Ground-state phase diagram of the Ising model on the stacked kagome lattice

The infinite stacked kagome lattice consists of the integer points (x, y, z) with x and y not both even, with metric R² = x² + xy + y² + z². Each site has a spin σ = ±1, and H = Σ J σᵢσⱼ − Σ h σᵢ, counting each pair once, with couplings labelled by symmetry class.

class | R² | example | pairs per site
1 | 1 | (1,0,0) to (0,1,0), Δz = 0 | 2
1′ | 1 | (1,0,0) to (1,0,1), Δz = ±1 | 1
3 | 3 | (−1,0,0) to (0,1,0) | 2

Bound the ground-state energy per site, E₀, for all real J₁, J₁′, J₃ and h.

With spatial averages M = ⟨σ⟩ and C = ⟨σᵢσⱼ⟩, the energy per site is E = −hM + 2J₁C₁ + J₁′C₁′ + 2J₃C₃. An inequality that holds in every state of a small cluster can be averaged over all the cluster's symmetry images. That makes it a linear constraint on these moments in any configuration, periodic or not. Below, a, b, c, … are the values on a cluster's sites, in order, and brackets give the classes of their pairs. A star marks the image under reversal of all spins.

On the pair a (−1,0,0), b (0,1,0) [in class 3], L₁ = ⟨(1−a)(1−b)⟩ = 1 − 2M + C₃ ≥ 0.
On (1,0,0), (1,0,1) [in class 1′], L₂ = ⟨(1−a)(1−b)⟩ = 1 − 2M + C₁′ ≥ 0.
On (1,0,0), (0,1,0) [in class 1], L₃ = ⟨(1−a)(1−b)⟩ = 1 − 2M + C₁ ≥ 0.
On the triangle a (1,0,0), b (−1,1,0), c (0,1,0) [ac, bc in class 1; ab in 3], ⟨(a+b−c)²⟩ = 3 − 4C₁ + 2C₃ ≥ 1, as the sum is odd, so L₄ = 1 − 2C₁ + C₃ ≥ 0.
On (1,−1,0), (−1,0,0), (0,1,0) [all pairs in class 3], (a+b+c)² ≥ 1 gives L₅ = 1 + 3C₃ ≥ 0.
On (1,0,0), (0,1,0), (1,1,0) [all pairs in class 1], (a+b+c)² ≥ 1 gives L₆ = 1 + 3C₁ ≥ 0.

These and their starred images, with the obvious 1 − C₁′ ≥ 0 and 1 − C₃ ≥ 0, enclose a polytope with 18 vertices, listed here up to reversal. As E is linear, its least value at a vertex bounds E₀ from below.

vertex | k with Lₖ = 0 | M | C₁ | C₁′ | C₃ | E
I | 1, 2, 3, 4 | 1 | 1 | 1 | 1 | 2J₁ + J₁′ + 2J₃ − h
II | 1, 3, 5, 6 | 1/3 | −1/3 | 1 | −1/3 | (3J₁′ − 2J₁ − 2J₃ − h)/3
III | 1, 4, 5 | 1/3 | 1/3 | 1 | −1/3 | (2J₁ + 3J₁′ − 2J₃ − h)/3
IV | 1, 2, 4, 5 | 1/3 | 1/3 | −1/3 | −1/3 | (2J₁ − J₁′ − 2J₃ − h)/3
V | 1, 2, 3, 5, 6 | 1/3 | −1/3 | −1/3 | −1/3 | (−2J₁ − J₁′ − 2J₃ − h)/3
VI | 2, 2*, 4 | 0 | 1 | −1 | 1 | 2J₁ − J₁′ + 2J₃
VII | 2, 2*, 4, 5 | 0 | 1/3 | −1 | −1/3 | (2J₁ − 3J₁′ − 2J₃)/3
VIII | 2, 2*, 5, 6 | 0 | −1/3 | −1 | −1/3 | (−2J₁ − 3J₁′ − 2J₃)/3
IX | 3, 6 | 1/3 | −1/3 | 1 | 1 | (3J₁′ + 6J₃ − 2J₁ − h)/3
X | 2, 3, 6 | 1/3 | −1/3 | −1/3 | 1 | (6J₃ − 2J₁ − J₁′ − h)/3
XI | 2, 2*, 6 | 0 | −1/3 | −1 | 1 | (6J₃ − 2J₁ − 3J₁′)/3

Periodic structures realize these:
I: σ = +1 everywhere.
II: σ = −1 only where x + y ≡ 0 mod 2 (3-site cell).
III: σ = −1 only where y ≡ 1 mod 4 (6-site cell).
IV: σ = −1 only where y + 2z ≡ 1 mod 4 (6-site cell).
V: σ = −1 only at (1,0,0), (1,1,1), with periods (2,0,0), (0,2,0), (0,0,2) (6-site cell).
VI: σ = −1 only where z ≡ 0 mod 2 (6-site cell).
VII: σ = −1 only where y + 2z ≡ 0, 3 mod 4 (6-site cell).
VIII: σ = −1 only where x + y + z ≡ 0 mod 2 (6-site cell).
IX: σ = −1 only where x − y ≡ 0 mod 3 (9-site cell).
X: σ = −1 only where x − y + z ≡ 0 mod 3 (9-site cell).
XI: σ = −1 only where 2x − 2y + 3z ≡ 0, 1, 2 mod 6 (18-site cell).

As all 18 are realized, the bound is always exact. A realized vertex is a ground state wherever no adjacent vertex (in brackets) is lower, for example:
IX: 4J₁ ≥ h (I), J₃ ≤ 0 (II), h ≥ 0 (IX*), J₁′ ≤ 0 (X).
X: 4J₁ + 2J₁′ ≥ h (I), J₃ ≤ 0 (V), J₁′ ≥ 0 (IX), h ≥ 2J₁′ (XI).
XI: J₁ ≥ 0 (VI), J₃ ≤ 0 (VIII), 2J₁′ ≥ h (X), 2J₁′ + h ≥ 0 (X*).

The last table starts from the box in which each moment has its own range, and admits the Lₖ by cluster size. It counts the region's vertices and those that a structure realizes. The searches whose results were kept took under 0.01 s, with candidate clusters and inequalities already listed.

inequalities | vertices | realized | relative volume
none | 16 | 2 | 7.71
up to 2 sites | 9 | 3 | 1.93
up to 3 sites | 18 | 18 | 1.00